A Delsarte–Yudin test of the axes through an eigenspace embedding of the block graph of a Steiner system S(2, 3, 13) as a ground state of 1/r² on ℝP¹¹

N = 26 undirected axes in ℝ¹² act as classical particles. Two at an angle θ have the distance r = sin θ. The energy E sums 1/r² over all 325 pairs, and E₀ is its minimum. The candidate is the axes through the vertices of the block graph of a Steiner system S(2, 3, 13), which is distance-regular with intersection array {15, 6; 1, 9}, projected on the eigenspace 2 of its adjacency matrix and normalized.

Bounds are rounded outwards (lower ones down, upper ones up). Unlike other decimals, differences from a bound (also as percentages) use its printed value.

A vertex has 15, 10 others at graph distances 1, 2. The eigenvalue equation for the inner products t_i at distance i reads 15t₁ = 2, 1 + 8t₁ + 6t₂ = 2t₁, so they are 2/15, −3/10. Their squares sum to 13/6 over all vertices, which confirms the dimension 26/(13/6) = 12. For axes these inner products are squared.

With t = cos²θ, a pair has f(t) = 1/(1 − t). The zonal polynomials of ℝP¹¹ are P₁ = (12t − 1)/11, P₂ = (224t² − 84t + 3)/143, P₃ = (384t³ − 288t² + 48t − 1)/143, … Decimals are calculated from unrounded values, and then rounded.
t | partners n | f | P₁ | P₂ | P₃
4/225 | 15 | 225/221 | −59/825 | 6143/556875 | −0.0016471
9/100 | 10 | 100/91 | 2/275 | −12/625 | 1523/171875
So E/N = ½ Σ n f = 3125/238. The candidate's structure factors S_k = 1 + Σ n P_k are S₁ = 0, S₂ = 7228/7425, S₃ = 592462/556875, so it's a 1-design. Any configuration's S_k are sums of squares, and for h = Σ c_k P_k,
2E/N = 26c₀ − h(1) + Σ n (f − h) + Σ_(k≥1) c_k S_k.
A bound needs h ≤ f and c₁, c₂, … ≥ 0.

Interpolating f at its own 4/225, 4/225, 9/100, 9/100 gives Newton coefficients 225/221, 50625/48841, 1.13904, 1.251693, and h = 1.107884 + 1.433861 P₁ + 1.226131 P₂ + 0.4661251 P₃. It proves E₀/N ≥ 12.2854, and misses the candidate by (c₂S₂ + c₃S₃)/2 ≈ 0.845.

With S₁ = 0 the 25 partners have the mean t = 7/150, so Jensen's inequality suggests a tangent nearby. At t = 1/20, f = 20/19 and f′ = 400/361, so the tangent is h = 1180/1083 + (1100/1083) P₁. The slack f − h = (400/361)(t − 1/20)²/(1 − t) is nonnegative on [0, 1). Hence E₀/N ≥ (26c₀ − h(1))/2 = (26 × 1180/1083 − 40/19)/2, and
13.1117 ≤ E₀/N ≤ 13.1303.

These bounds differ by 0.0186, which is 2.5% of the 0.759 saved over random positions. Of the slack, 47.4% comes from t = 4/225 and 52.6% from t = 9/100. The candidate is not a ground state: numerical descent reaches a verified E/N ≤ 13.1132, which is below the candidate's E/N by 0.0171, or 92% of the gap. So 13.1117 ≤ E₀/N ≤ 13.1132.